Frustrating spins 1 on a strip of 6 edge-sharing triangles

All 8 sites have spin s = 1. H = Σ J Sᵢ·Sⱼ over 13 bonds:
J = 3 on 1–3, 6–8
J = 1 on 2–3, 3–4, 3–5, 4–6, 5–6, 6–7
J = x on 1–2, 2–4, 4–5, 5–7, 7–8
As x rises from 0, bound the first point x* at which the ground state's total spin changes.

Bounds are rounded outwards (lower ones down, upper ones up), and the intercepts and slopes of the states' lines are rounded up. Percentages come from the printed bounds.

Write H = A + xB. For x ≤ 0, Lieb–Mattis applies to the sublattices {1,2,4,5,7,8} and {3,6}, of spins 6×1 = 6 and 2×1 = 2, so S = 4. Let E be the lowest energy with S = 4, and F that of the other 8 sectors. Certified diagonalization (<0.1 s) gives, at x = 0:
S | multiplets | energy ≥ | slope ⟨B⟩ ≤
0 | 91 | −13.039 | −1.843
1 | 232 | −14.007 | 0.311
2 | 280 | −14.787 | 2.129
3 | 238 | −15.363 | 3.479
4 | 154 | −15.885 | 4.743
5 | 76 | −10.470 | 4.709
6 | 28 | −4.396 | 4.699
7 | 7 | 3.581 | 4.855
The one sector left out has energy ≥ 11.999.

Split B into solvable pieces, with S(…) summing spins:
  S₂·S(1,4) ≥ −1×(2 + 1) = −3; likewise S₇·S(5,8)
  S₄·S₅ ≥ −1×(1 + 1) = −2
So B ≥ −2×3 − 2 = −8. By Weyl, F ≥ −15.363 − 8x while E's state at x = 0 gives E ≤ −15.884 + 4.743x, so x* ≥ 0.521/12.743 ≥ 0.0408.

E and F are concave, so they lie above their chords and below their states' lines ⟨A⟩ + x⟨B⟩. The spin holds while one of E's lines is under F's chords, and has changed once one of F's lines is under E's chords. A coarse scan first finds the spin changed at x = 0.5, so start there.
x = 0.5: E ≥ −13.544 with line −15.845 + 4.606x, and F ≥ −15.019 (S = 0) with line −12.724 − 4.586x.
  −15.884 + 4.743x minus F's chord is −0.521 at 0 and 1.5065 at 0.5, so x* ≥ 0.5×0.521/2.0275 ≥ 0.12.
  −12.724 − 4.586x minus E's chord is 3.161 at 0 and −1.473 at 0.5, so x* ≤ 0.5×3.161/4.634 ≤ 0.35.
x = 0.2: E ≥ −14.941 with line −15.88 + 4.701x, and F ≥ −14.741 (S = 3) with line −15.273 + 2.665x.
  [0, 0.2] is safe: at worst, at 0.2, −14.939 < −14.741.
  −15.88 + 4.701x minus F's chord is −0.1988 at 0.2 and 1.4895 at 0.5, so x* ≥ 0.2 + 0.3×0.1988/1.6883 ≥ 0.235.
  −15.273 + 2.665x minus E's chord is 0.201 at 0.2 and −0.3965 at 0.5, so x* ≤ 0.2 + 0.3×0.201/0.5975 ≤ 0.301.
x = 0.35: E ≥ −14.239 with line −15.868 + 4.659x, and F ≥ −14.491 (S = 2) with line −14.284 − 0.588x.
  −15.88 + 4.701x minus F's chord is −0.1988 at 0.2 and 0.25635 at 0.35, so x* ≥ 0.2 + 0.15×0.1988/0.45515 ≥ 0.265.
  −15.273 + 2.665x minus E's chord is 0.201 at 0.2 and −0.10125 at 0.35, so x* ≤ 0.2 + 0.15×0.201/0.30225 ≤ 0.300.
x = 0.28: E ≥ −14.566 with line −15.875 + 4.68x, and F ≥ −14.545 (S = 3) with line −15.175 + 2.255x.
  [0.2, 0.28] is safe: at worst, at 0.28, −14.564 < −14.545.
  −15.875 + 4.68x minus F's chord is −0.0196 at 0.28 and 0.254 at 0.35, so x* ≥ 0.28 + 0.07×0.0196/0.2736 ≥ 0.2850.
  −15.175 + 2.255x minus E's chord is 0.0224 at 0.28 and −0.14675 at 0.35, so x* ≤ 0.28 + 0.07×0.0224/0.16915 ≤ 0.2893.
x = 0.291: E ≥ −14.5138 with line −15.8745 + 4.6763x, and F ≥ −14.5196 (S = 3) with line −15.1596 + 2.1998x.
  −15.8745 + 4.6763x minus F's chord is −0.020136 at 0.28 and 0.0059033 at 0.291, so x* ≥ 0.28 + 0.011×0.020136/0.0260393 ≥ 0.2885.
  −15.1596 + 2.1998x minus E's chord is 0.022344 at 0.28 and −0.0056582 at 0.291, so x* ≤ 0.28 + 0.011×0.022344/0.0280022 ≤ 0.2888.

So 0.2885 ≤ x* ≤ 0.2888. The width is 0.10% of the lower end, and Weyl's bound reached 14% of that end. To first order in x, S = 3 would cross at (−15.363 + 15.885)/(4.743 − 3.479) ≈ 0.413. Classical spins start to cant near 0.345. Further diagonalization finds a ground state with S = 3 at x = 0.29; S = 0 at x = 0.5, 1, 1.5, 2, 3, 5 and 10.